Proving which isomer is lower

Example 1: the triplet CH₃NS (SMILES [CH2]S[NH]) or thioformamide, in 6-31G

A. The triplet CH₃NS (SMILES [CH2]S[NH]). Its nuclei are fixed at these points, in Å:
C 0.365 1.345 0
S −0.557 −0.115 0
N 0.555 −1.266 0
H4 0.662 1.787 −0.931
H5 0.662 1.787 0.931
H6 1.514 −0.939 0
We keep 18 electrons in 30 localized ROHF/6-31G orbitals of the triplet, and freeze 14 core electrons. They are 8 filled, 2 half filled, 5 empty valence and 15 outer. Its Hartree–Fock energy is −491.35079 hartree.

B. Thioformamide (CH₃NS, SMILES NC=S). Its nuclei are fixed at these points, in Å:
N 0.249 −1.518 0
C −0.502 −0.412 0
S 0.109 1.096 0
H4 1.252 −1.416 0
H5 −0.149 −2.441 0
H6 −1.575 −0.58 0
We keep 18 electrons in 30 localized RHF/6-31G orbitals, and freeze 14 core electrons. They are 9 filled, 6 empty valence and 15 outer. Its Hartree–Fock energy is −491.50047 hartree.

Each has a Hamiltonian H in its orbitals, defined by its integrals rounded to doubles. Let E(A) and E(B) be their lowest energies as a triplet and a singlet respectively, in this finite basis and not the continuum. They are in millihartree, each measured from its own Hartree–Fock energy as rounded above. Hartree–Fock means the solution that our iterations reach, which need not be the lowest. Bounds are proved, rounding errors included, and other numbers are only computed. The bounds on each energy are rounded outwards, and their sums and differences come from the printed numbers. A solve can stop short of its optimum, usually by under 0.1 millihartree, so two solves of the same program can differ slightly. We want the change in total energy from A to B, with the nuclei fixed. Hartree–Fock puts it at −149.68, so it is D = −149.68 + E(B) − E(A).

To gauge the correlation, we look at some of the strongest pair excitations, which move both electrons of a filled orbital i to an empty one a. Each couples to Hartree–Fock by K = (ia|ia) and lies Δ above it, so mixing in that one alone changes the energy by Δ/2 − √(Δ²/4 + K²).
A. Pair excitations: σ(N–H6) → σ*(N–H6) has K = 169 and Δ = 1945, which give −14.6; σ(C–H5) → σ*(C–H5) has K = 155 and Δ = 1795, which give −13.3.
B. Pair excitations: σ(N–H5) → σ*(N–H5) has K = 170 and Δ = 1945, which give −14.7; σ(N–H4) → σ*(N–H4) has K = 169 and Δ = 1940, which give −14.6.

A lower bound L comes from a semidefinite program that writes H − L as a sum of squares, plus terms that vanish at this electron number and spin. The P, Q and G conditions supply the squares O†O in which O is a sum of terms a_p a_q (P), of terms a†_p a†_q (Q), or of terms a†_p a_q and a constant (G). The T2′ condition supplies (C + u)†(C + u) + (C + v)(C + v)†, whose three-body parts cancel. Here C is a sum of cubic terms a†_p a_q a_r, and u and v are sums of single annihilators. For a singlet we use the doublet part of T2′, in which C has spin ½, and otherwise its terms that change S_z by ½, in the state with S_z = S. The dual program minimizes the energy over one- and two-electron density matrices that give the vanishing terms a zero mean and no allowed square a negative one. No real state need have these relaxed density matrices. A square's mean is a quadratic form in its coefficients, so each condition says that this form's matrix has no negative eigenvalue. To write it, we normal-order the terms with respect to Hartree–Fock, and count distinct products of spin-orbital operators as orthonormal.

Upper bounds come from selected-CI trial states. For each energy we try two or more choices of orbitals and starting point, suggested by a rough solve with T2′ in full, and keep the most promising.

Errors don't cancel when we bound each energy separately: a lower bound on D needs lower bounds on the energies that it adds and upper bounds on those that it subtracts. We first compute a series of bounds on each energy, from cheap to costly. To see which of them matter for D, we then start from the cheapest and bring in the others one at a time. Each step goes where the slack is, as judged from the bounds already in use. We estimate each energy as its trial state's plus the second-order perturbation correction, and a bound's slack as its distance from that estimate. If a lower bound passes the estimate, we measure the slack from that bound instead. Where a second-order correction has too many terms to sum, we estimate it from a random sample of them. Until the sign of D is proved, we aim to prove the sign of its present estimate. A lower bound is raised by allowing T2′ on more index triples pqr, with any u and v. Occupied means filled or half filled in Hartree–Fock, and outer orbitals are the empty ones beyond the valence shells. We give the lowest eigenvalue of that T2′ matrix at the previous lower bound's relaxed density matrices, in thousandths. A negative eigenvalue is a violation, and any above −0.05 is shown as 0.

We start with the smallest trial states, and the lower bounds from P, Q and G alone:
energy | determinants | in | upper bound | correction | estimate | lower bound
E(A) | 3,000 | localized orbitals | −208.97 | −53.03 | −262.00 | −351.43
E(B) | 3,000 | localized orbitals | −241.22 | −37.41 | −278.63 | −378.70
So D ≥ −149.68 − 378.70 + 208.97 = −319.41 and D ≤ −149.68 − 241.22 + 351.43 = −39.47, and we estimate D ≈ −166.31.

That already proves that B lies below A. We go on to narrow the interval.

Step 1. The slack that we can reduce is 89.43 below E(A), 53.03 above E(A), 100.07 below E(B) and 37.41 above E(B).
We take the next lower bound on E(B), which allows T2′ on the 5832 triples with at least two indices occupied, where the lowest eigenvalue is −32.5. Then E(B) ≥ −327.92, which gains 50.78.
So D ≥ −149.68 − 327.92 + 208.97 = −268.63.

Step 2. The slack that we can reduce is 89.43 below E(A), 53.03 above E(A), 49.29 below E(B) and 37.41 above E(B).
We take the next lower bound on E(A), which allows T2′ on the 7000 triples with at least two indices occupied, where the lowest eigenvalue is −38.2. Then E(A) ≥ −298.89, which gains 52.54.
So D ≤ −149.68 − 241.22 + 298.89 = −92.01.

Step 3. The slack that we can reduce is 36.89 below E(A), 53.03 above E(A), 49.29 below E(B) and 37.41 above E(B).
We take the next trial state for E(A), of about 30,000 determinants. Then E(A) ≤ −239.23, which gains 30.26, and the correction of −20.31 makes the estimate −259.54.
So D ≥ −149.68 − 327.92 + 239.23 = −238.37.

Step 4. The slack that we can reduce is 39.35 below E(A), 20.31 above E(A), 49.29 below E(B) and 37.41 above E(B).
We take the next lower bound on E(B), which allows T2′ on the 13500 triples with at most one outer index, where the lowest eigenvalue is −10.5. Then E(B) ≥ −298.34, which gains 29.58.
So D ≥ −149.68 − 298.34 + 239.23 = −208.79.

Step 5. The slack that we can reduce is 39.35 below E(A), 20.31 above E(A), 19.71 below E(B) and 37.41 above E(B).
We take the next lower bound on E(A), which allows T2′ on the 13500 triples with at most one outer index, where the lowest eigenvalue is −9.4. Then E(A) ≥ −276.12, which gains 22.77.
So D ≤ −149.68 − 241.22 + 276.12 = −114.78.

Step 6. The slack that we can reduce is 16.58 below E(A), 20.31 above E(A), 19.71 below E(B) and 37.41 above E(B).
We take the next trial state for E(B), of about 60,000 determinants. Then E(B) ≤ −269.12, which gains 27.90, and the correction of −11.93 makes the estimate −281.05.
So D ≤ −149.68 − 269.12 + 276.12 = −142.68.

Step 7. The slack that we can reduce is 16.58 below E(A), 20.31 above E(A), 17.29 below E(B) and 11.93 above E(B).
We take the next trial state for E(A), of about 300,000 determinants. Then E(A) ≤ −251.25, which gains 12.02, and the correction of −8.70 makes the estimate −259.95.
So D ≥ −149.68 − 298.34 + 251.25 = −196.77.

Step 8. The slack that we can reduce is 16.17 below E(A), 8.70 above E(A), 17.29 below E(B) and 11.93 above E(B).
We take the next lower bound on E(B), which allows T2′ on all 27000 triples, where the lowest eigenvalue is −4.1. Then E(B) ≥ −285.31, which gains 13.03.
So D ≥ −149.68 − 285.31 + 251.25 = −183.74.

Step 9. The slack that we can reduce is 16.17 below E(A), 8.70 above E(A) and 11.93 above E(B).
We take the next lower bound on E(A), which allows T2′ on all 27000 triples, where the lowest eigenvalue is −4.0. Then E(A) ≥ −263.49, which gains 12.63.
So D ≤ −149.68 − 269.12 + 263.49 = −155.31.

Step 10. The slack that we can reduce is 8.70 above E(A) and 11.93 above E(B).
We take the next trial state for E(B), of about 600,000 determinants. Then E(B) ≤ −277.01, which gains 7.89, and the correction of −4.94 makes the estimate −281.95.
So D ≤ −149.68 − 277.01 + 263.49 = −163.20.

Step 11. The slack that we can reduce is 8.70 above E(A) and 4.94 above E(B).
We take the next trial state for E(A), of about 1.5 million determinants. Then E(A) ≤ −255.91, which gains 4.66, and the correction of −4.06 makes the estimate −259.97.
So D ≥ −149.68 − 285.31 + 255.91 = −179.08.

Step 12. The slack that we can reduce is 4.94 above E(B).
We take the next trial state for E(B), of about 2.4 million determinants. Then E(B) ≤ −279.74, which gains 2.73, and the correction of −2.67 makes the estimate −282.41.
So D ≤ −149.68 − 279.74 + 263.49 = −165.93.

In the end −179.08 ≤ D ≤ −165.93, which is about −112.4 to −104.1 kcal/mol. The estimated slack that remains is 6.42 in the lower bounds and 6.73 in the upper bounds.

Example 2: triplet thioformaldehyde or the triplet CH₂S (SMILES [CH]S), in 6-31G

The definitions and methods carry over from above, with every symbol now referring to this example.

A. Triplet thioformaldehyde (CH₂S, SMILES C=S). Its nuclei are fixed at these points, in Å:
C 1.073 0.073 0
S −0.6 −0.006 0
H3 1.581 −0.168 −0.918
H4 1.581 −0.168 0.918
We keep 12 electrons in 20 localized ROHF/6-31G orbitals of the triplet, and freeze 12 core electrons. They are 5 filled, 2 half filled, 3 empty valence and 10 outer. Its Hartree–Fock energy is −436.42401 hartree.

B. The triplet CH₂S (SMILES [CH]S). Its nuclei are fixed at these points, in Å:
C 0.142 0.076 1.149
S −0.008 −0.096 −0.494
H3 −0.61 −0.121 1.885
H4 −0.124 1.205 −0.874
We keep 12 electrons in 20 localized ROHF/6-31G orbitals of the triplet, and freeze 12 core electrons. They are 5 filled, 2 half filled, 3 empty valence and 10 outer. Its Hartree–Fock energy is −436.37012 hartree.

Let E(A) and E(B) be their lowest triplet energies, in this finite basis and not the continuum. They are in millihartree, each measured from its own Hartree–Fock energy as rounded above. We want the change in total energy from A to B, with the nuclei fixed. Hartree–Fock puts it at 53.89, so it is D = 53.89 + E(B) − E(A).

A. Pair excitations: σ(C–H3) → σ*(C–H3) has K = 152 and Δ = 1793, which give −12.8; σ(C–S) → σ*(C–S) has K = 128 and Δ = 1661, which give −9.8.
B. Pair excitations: σ(S–H4) → σ*(S–H4) has K = 134 and Δ = 1387, which give −12.8; σ(C–H3) → σ*(C–H3) has K = 147 and Δ = 1866, which give −11.5.

We take the state with S_z = S, and use the terms of T2′ that change S_z by ½.

We start with the smallest trial states, and the lower bounds from P, Q and G alone:
energy | determinants | in | upper bound | correction | estimate | lower bound
E(A) | 3,000 | localized orbitals | −125.78 | −11.93 | −137.71 | −181.58
E(B) | 2,000 | localized orbitals | −117.81 | −16.45 | −134.26 | −176.84
So D ≥ 53.89 − 176.84 + 125.78 = 2.83 and D ≤ 53.89 − 117.81 + 181.58 = 117.66, and we estimate D ≈ 57.34.

That already proves that A lies below B. We go on to narrow the interval.

Step 1. The slack that we can reduce is 43.87 below E(A), 11.93 above E(A), 42.58 below E(B) and 16.45 above E(B).
We take the next lower bound on E(A), which allows T2′ on the 2254 triples with at least two indices occupied, where the lowest eigenvalue is −21.0. Then E(A) ≥ −155.53, which gains 26.05.
So D ≤ 53.89 − 117.81 + 155.53 = 91.61.

Step 2. The slack that we can reduce is 17.82 below E(A), 11.93 above E(A), 42.58 below E(B) and 16.45 above E(B).
We take the next lower bound on E(B), which allows T2′ on the 2254 triples with at least two indices occupied, where the lowest eigenvalue is −22.3. Then E(B) ≥ −152.39, which gains 24.45.
So D ≥ 53.89 − 152.39 + 125.78 = 27.28.

Step 3. The slack that we can reduce is 17.82 below E(A), 11.93 above E(A), 18.13 below E(B) and 16.45 above E(B).
We take the next lower bound on E(B), which allows T2′ on the 5803 triples with at least one index occupied, where the lowest eigenvalue is −7.5. Then E(B) ≥ −137.96, which gains 14.43.
So D ≥ 53.89 − 137.96 + 125.78 = 41.71.

Step 4. The slack that we can reduce is 17.82 below E(A), 11.93 above E(A), 3.70 below E(B) and 16.45 above E(B).
We take the next lower bound on E(A), which allows T2′ on the 5803 triples with at least one index occupied, where the lowest eigenvalue is −7.1. Then E(A) ≥ −139.97, which gains 15.56.
So D ≤ 53.89 − 117.81 + 139.97 = 76.05.

Step 5. The slack that we can reduce is 2.26 below E(A), 11.93 above E(A), 3.70 below E(B) and 16.45 above E(B).
We take the next trial state for E(B), of about 20,000 determinants. Then E(B) ≤ −131.04, which gains 13.23, and the correction of −5.38 makes the estimate −136.42.
So D ≤ 53.89 − 131.04 + 139.97 = 62.82.

Step 6. The slack that we can reduce is 2.26 below E(A), 11.93 above E(A), 1.54 below E(B) and 5.38 above E(B).
We take the next trial state for E(A), of about 15,000 determinants. Then E(A) ≤ −133.30, which gains 7.52, and the correction of −4.58 makes the estimate −137.88.
So D ≥ 53.89 − 137.96 + 133.30 = 49.23.

Step 7. The slack that we can reduce is 2.09 below E(A), 4.58 above E(A), 1.54 below E(B) and 5.38 above E(B).
We take the next trial state for E(B), of about 400,000 determinants. Then E(B) ≤ −135.27, which gains 4.23, and the correction of −0.78 makes the estimate −136.05.
So D ≤ 53.89 − 135.27 + 139.97 = 58.59.

Step 8. The slack that we can reduce is 2.09 below E(A), 4.58 above E(A), 1.91 below E(B) and 0.78 above E(B).
We take the next trial state for E(A), of about 75,000 determinants. Then E(A) ≤ −136.12, which gains 2.82, and the correction of −1.84 makes the estimate −137.96.
So D ≥ 53.89 − 137.96 + 136.12 = 52.05.

Step 9. The slack that we can reduce is 2.01 below E(A), 1.84 above E(A), 1.91 below E(B) and 0.78 above E(B).
We take the next lower bound on E(A), which allows T2′ on all 8000 triples, where the lowest eigenvalue is −0.6. Then E(A) ≥ −139.15, which gains 0.82.
So D ≤ 53.89 − 135.27 + 139.15 = 57.77.

Step 10. The slack that we can reduce is 1.84 above E(A), 1.91 below E(B) and 0.78 above E(B).
We take the next lower bound on E(B), which allows T2′ on all 8000 triples, where the lowest eigenvalue is −0.6. Then E(B) ≥ −137.16, which gains 0.80.
So D ≥ 53.89 − 137.16 + 136.12 = 52.85.

Step 11. The slack that we can reduce is 1.84 above E(A) and 0.78 above E(B).
We take the next trial state for E(A), of about 750,000 determinants. Then E(A) ≤ −137.74, which gains 1.62, and the correction of −0.28 makes the estimate −138.02.
So D ≥ 53.89 − 137.16 + 137.74 = 54.47.

Step 12. The slack that we can reduce is 0.28 above E(A) and 0.78 above E(B).
We take the next trial state for E(B), of about 1.4 million determinants. Then E(B) ≤ −135.86, which gains 0.59, and the correction of −0.26 makes the estimate −136.12.
So D ≤ 53.89 − 135.86 + 139.15 = 57.18.

Step 13. The slack that we can reduce is 0.28 above E(A).
We take the next trial state for E(A), of about 1.6 million determinants. Then E(A) ≤ −137.92, which gains 0.18, and the correction of −0.14 makes the estimate −138.06.
So D ≥ 53.89 − 137.16 + 137.92 = 54.65.

In the end 54.65 ≤ D ≤ 57.18, which is about 34.3 to 35.9 kcal/mol. The estimated slack that remains is 2.13 in the lower bounds and 0.40 in the upper bounds.

Example 3: the molecule C₃H₇P (SMILES C=C(C)P) or the triplet C₃H₇P (SMILES [CH]CPC), in STO-3G

The definitions and methods carry over from above, with every symbol now referring to this example.

A. The molecule C₃H₇P (SMILES C=C(C)P, with its heavy atoms numbered from the left). Its nuclei are fixed at these points, in Å:
C1 0.013 1.348 −1.004
C2 0.007 0.137 −0.465
C3 −0.003 −1.124 −1.273
P −0.111 −0.125 1.345
H5 −0.003 2.243 −0.404
H6 0.03 1.49 −2.073
H7 0.877 −1.727 −1.044
H8 −0.882 −1.718 −1.024
H9 −0.012 −0.906 −2.339
H10 1.121 −0.773 1.457
H11 0.431 1.106 1.705
We keep 24 electrons in 23 localized RHF/STO-3G orbitals, and freeze 16 core electrons. They are 12 filled and 11 empty valence. Its Hartree–Fock energy is −453.16056 hartree.

B. The triplet C₃H₇P (SMILES [CH]CPC, with its heavy atoms numbered from the left). Its nuclei are fixed at these points, in Å:
C1 −0.346 0.698 1.807
C2 0.403 −0.328 1.219
P −0.118 −0.747 −0.619
C4 0.161 0.916 −1.387
H5 −0.482 1.74 1.629
H6 0.275 −1.285 1.735
H7 1.487 −0.128 1.147
H8 −1.488 −0.558 −0.396
H9 −0.289 0.917 −2.379
H10 −0.276 1.713 −0.79
H11 1.232 1.084 −1.493
We keep 24 electrons in 23 localized ROHF/STO-3G orbitals of the triplet, and freeze 16 core electrons. They are 11 filled, 2 half filled and 10 empty valence. Its Hartree–Fock energy is −453.08961 hartree.

Let E(A) and E(B) be their lowest energies as a singlet and a triplet respectively, in this finite basis and not the continuum. They are in millihartree, each measured from its own Hartree–Fock energy as rounded above. We want the change in total energy from A to B, with the nuclei fixed. Hartree–Fock puts it at 70.95, so it is D = 70.95 + E(B) − E(A).

A. Pair excitations: π(C1–C2) → π*(C1–C2) has K = 167 and Δ = 686, which give −38.5; σ(C3–H9) → σ*(C3–H9) has K = 163 and Δ = 1766, which give −14.9.
B. Pair excitations: σ(C4–H11) → σ*(C4–H11) has K = 163 and Δ = 1758, which give −15.0; σ(C4–H9) → σ*(C4–H9) has K = 163 and Δ = 1759, which give −15.0.

For a singlet we use the doublet part of T2′, in which C has spin ½, and otherwise its terms that change S_z by ½, in the state with S_z = S.

Occupied means filled or half filled in Hartree–Fock.

We start with the smallest trial states, and the lower bounds from P, Q and G alone:
energy | determinants | in | upper bound | correction | estimate | lower bound
E(A) | 2,000 | localized orbitals | −254.13 | −19.27 | −273.40 | −368.92
E(B) | 3,000 | localized orbitals | −211.32 | −12.99 | −224.31 | −311.08
So D ≥ 70.95 − 311.08 + 254.13 = 14.00 and D ≤ 70.95 − 211.32 + 368.92 = 228.55, and we estimate D ≈ 120.04.

That already proves that A lies below B. We go on to narrow the interval.

Step 1. The slack that we can reduce is 95.52 below E(A), 19.27 above E(A), 86.77 below E(B) and 12.99 above E(B).
We take the next lower bound on E(A), which allows T2′ on the 6480 triples with at least two indices occupied, where the lowest eigenvalue is −34.5. Then E(A) ≥ −297.56, which gains 71.36.
So D ≤ 70.95 − 211.32 + 297.56 = 157.19.

Step 2. The slack that we can reduce is 24.16 below E(A), 19.27 above E(A), 86.77 below E(B) and 12.99 above E(B).
We take the next lower bound on E(B), which allows T2′ on the 7267 triples with at least two indices occupied, where the lowest eigenvalue is −38.0. Then E(B) ≥ −247.55, which gains 63.53.
So D ≥ 70.95 − 247.55 + 254.13 = 77.53.

Step 3. The slack that we can reduce is 24.16 below E(A), 19.27 above E(A), 23.24 below E(B) and 12.99 above E(B).
We take the next lower bound on E(A), which allows T2′ on the 9384 triples with q or r occupied, where the lowest eigenvalue is −8.0. Then E(A) ≥ −284.01, which gains 13.55.
So D ≤ 70.95 − 211.32 + 284.01 = 143.64.

Step 4. The slack that we can reduce is 10.61 below E(A), 19.27 above E(A), 23.24 below E(B) and 12.99 above E(B).
We take the next lower bound on E(B), which allows T2′ on the 9867 triples with q or r occupied, where the lowest eigenvalue is −5.5. Then E(B) ≥ −237.43, which gains 10.12.
So D ≥ 70.95 − 237.43 + 254.13 = 87.65.

Step 5. The slack that we can reduce is 10.61 below E(A), 19.27 above E(A), 13.12 below E(B) and 12.99 above E(B).
We take the next trial state for E(A), of about 10,000 determinants. Then E(A) ≤ −265.46, which gains 11.33, and the correction of −8.42 makes the estimate −273.88.
So D ≥ 70.95 − 237.43 + 265.46 = 98.98.

Step 6. The slack that we can reduce is 10.13 below E(A), 8.42 above E(A), 13.12 below E(B) and 12.99 above E(B).
We take the next lower bound on E(B), which allows T2′ on all 12167 triples, where the lowest eigenvalue is −1.7. Then E(B) ≥ −232.29, which gains 5.14.
So D ≥ 70.95 − 232.29 + 265.46 = 104.12.

Step 7. The slack that we can reduce is 10.13 below E(A), 8.42 above E(A) and 12.99 above E(B).
We take the next trial state for E(B), of about 15,000 determinants. Then E(B) ≤ −221.95, which gains 10.63, and the correction of −7.31 makes the estimate −229.26.
So D ≤ 70.95 − 221.95 + 284.01 = 133.01.

Step 8. The slack that we can reduce is 10.13 below E(A), 8.42 above E(A) and 7.31 above E(B).
We take the next lower bound on E(A), which allows T2′ on all 12167 triples, where the lowest eigenvalue is −2.3. Then E(A) ≥ −276.93, which gains 7.08.
So D ≤ 70.95 − 221.95 + 276.93 = 125.93.

Step 9. The slack that we can reduce is 8.42 above E(A) and 7.31 above E(B).
We take the next trial state for E(A), of about 100,000 determinants. Then E(A) ≤ −271.78, which gains 6.32, and the correction of −2.75 makes the estimate −274.53.
So D ≥ 70.95 − 232.29 + 271.78 = 110.44.

Step 10. The slack that we can reduce is 2.75 above E(A) and 7.31 above E(B).
We take the next trial state for E(B), of about 150,000 determinants. Then E(B) ≤ −227.78, which gains 5.83, and the correction of −2.51 makes the estimate −230.29.
So D ≤ 70.95 − 227.78 + 276.93 = 120.10.

Step 11. The slack that we can reduce is 2.75 above E(A) and 2.51 above E(B).
We take the next trial state for E(A), of about 2 million determinants. Then E(A) ≤ −274.22, which gains 2.44, and the correction of −0.48 makes the estimate −274.70.
So D ≥ 70.95 − 232.29 + 274.22 = 112.88.

Step 12. The slack that we can reduce is 2.51 above E(B).
We take the next trial state for E(B), of about 750,000 determinants. Then E(B) ≤ −229.44, which gains 1.66, and the correction of −1.00 makes the estimate −230.44.
So D ≤ 70.95 − 229.44 + 276.93 = 118.44.

Step 13. The slack that we can reduce is 1.00 above E(B).
We take the next trial state for E(B), of about 2.4 million determinants. Then E(B) ≤ −230.02, which gains 0.58, and the correction of −0.51 makes the estimate −230.53.
So D ≤ 70.95 − 230.02 + 276.93 = 117.86.

In the end 112.88 ≤ D ≤ 117.86, which is about 70.8 to 74.0 kcal/mol. The estimated slack that remains is 3.99 in the lower bounds and 0.99 in the upper bounds.